Four spin-½ fermions in a quartic double well, in one dimension

Four spin-½ fermions (ħ = m = 1) move in the continuum on the whole line, in the potential v(x) = 0.25x⁴ − 1.5x². They have the Gaussian repulsion w(r) = 2 exp(−4r²). E is the lowest singlet, and E′ the lowest triplet.

Bounds, including those on orbital energies and Onsager's cost, are rounded outwards (lower ones down, upper ones up). Gaps come from the printed numbers.

Cutting the line at ±4 with Neumann conditions can only lower E, and v ≥ 40.000 outside. With one, two, three or four particles out there, their repulsion dropped and the rest bounded as below, the energy is at least −2.685 + 40.000 = 37.315, −2.264 + 2 × 40.000 = 77.736, −1.170 + 3 × 40.000 = 118.830 or 4 × 40.000 = 160.000. So a lower bound for |x| < 4 holds on the whole line, up to 37.315.

Inside the cuts, orbitals 1 to 6 have energies of at least −1.170, −1.086, 0.374, 1.221, 2.547, 4.012. Dropping w gives E ≥ −2 × 1.170 − 2 × 1.086 = −4.512.

Onsager: w is positive definite, so the four particles with countercharges 0.8, 0.6, 0.6 and 0.8 at −1.75, −1, 1 and 1.75 have energy ≥ 0, self-terms included. In place of their repulsion, v gains 0.8w(|x + 1.75|) + 0.6w(|x + 1|) + 0.6w(|x − 1|) + 0.8w(|x − 1.75|), at a cost of ½(4 + 0.8² + 0.6² + 0.6² + 0.8²)w(0) + 0.96w(0.75) + 0.36w(2) + 0.96w(2.75) + 0.64w(3.5) ≤ 6.203. The new levels inside the cuts give E ≥ 2 × 0.024 + 2 × 0.249 − 6.203 = −5.657, worse than dropping w.

A preliminary trial state gives E ≤ −2.92. Bazley's inequality w ≥ P[P(w + c)⁻¹P]⁻¹P − c holds for any projection P and shift c > 0. If P keeps the orbital products with energy under the cutoff −2.92 + 6c, all others stay at or above −2.92, and a finite matrix gives the bound. Projected singly, the pairs in the orbitals (1,1,2,2), even or odd under exchange, would trade means for harmonic means:
pair | number | ⟨w⟩ | 1/⟨1/(w + 0.2)⟩ − 0.2
(1,1) even | 1 | 0.420 | 0.087
(1,2) odd | 3 | 0.4401 − 0.4380 ≈ 0.0021 | 0.0007
(1,2) even | 1 | 0.4401 + 0.4380 ≈ 0.8781 | 0.3311
(2,2) even | 1 | 0.472 | 0.099
First order is about −4.512 + 0.420 + 3 × 0.0021 + 0.8781 + 0.472 ≈ −2.736. The cutoff −1.72 keeps five singlets and gives −3.784. The best trial state's main configurations in the first eight orbitals have these uncertified weights.
orbitals | energy | in that matrix's lowest state | in the best trial state
(1,1,2,2) | −2 × 1.170 − 2 × 1.086 = −4.512 | 0.9917 | 0.9431
(1,2,2,3) | −1.170 − 2 × 1.086 + 0.374 = −2.968 | 0.0076 | 0.0211
(1,2,3,4) | −1.170 − 1.086 + 0.374 + 1.221 = −0.661 | left out | 0.0072
(1,2,2,5) | −1.170 − 2 × 1.086 + 2.547 = −0.795 | left out | 0.0067
(1,1,2,6) | −2 × 1.170 − 1.086 + 4.012 = 0.586 | left out | 0.0049
(2,2,3,3) | −2 × 1.086 + 2 × 0.374 = −1.424 | left out | 0.0038
(1,1,3,3) | −2 × 1.170 + 2 × 0.374 = −1.592 | left out | 0.0032
all others | – | 0.0007 | 0.0100

Rayleigh–Ritz with walls at ±4 gives upper bounds, and gaps are relative to w's effect, 1.58.
c | cutoff | Neumann states | lower | upper | gap | time
0.2 | −1.72 | 5 | −3.79 | −2.76 | 65% | 30 ms
0.5 | 0.08 | 14 | −3.40 | −2.84 | 35% | 30 ms
1 | 3.08 | 50 | −3.10 | −2.90 | 13% | 40 ms
2 | 9.08 | 175 | −2.976 | −2.925 | 3.2% | 80 ms
3 | 15.08 | 434 | −2.945 | −2.930 | 0.95% | 0.14 s
5 | 27.08 | 1429 | −2.9341 | −2.9326 | 0.095% | 1.2 s
So −2.9341 ≤ E ≤ −2.9326. The trial state has ⟨Σw⟩ ≈ 1.38 and largest natural occupations 1.976, 1.973, 0.027, 0.018.

The same method encloses the other states.
state | bound without w (inside the cuts) | main orbitals and weight | lower | upper | minus E
lowest triplet | −3.052 | (1,1,2,3), 95% | −1.951 | −1.936 | [0.9816, 0.9981]
lowest quintet | −0.661 | (1,2,3,4), over 99% | −0.26462 | −0.26404 | [2.66798, 2.67006]
The ratio of the quintet's excitation energy to the triplet's lies in [2.673, 2.721].

Other repulsions give:
w | E | E′ − E
0.2 exp(−4r²) | [−4.33512, −4.33478] | [1.40742, 1.40805]
0.5 exp(−4r²) | [−4.0802, −4.0783] | [1.3295, 1.3331]
exp(−4r²) | [−3.6768, −3.6706] | [1.2043, 1.2158]
3 exp(−4r²) | [−2.310, −2.288] | [0.795, 0.840]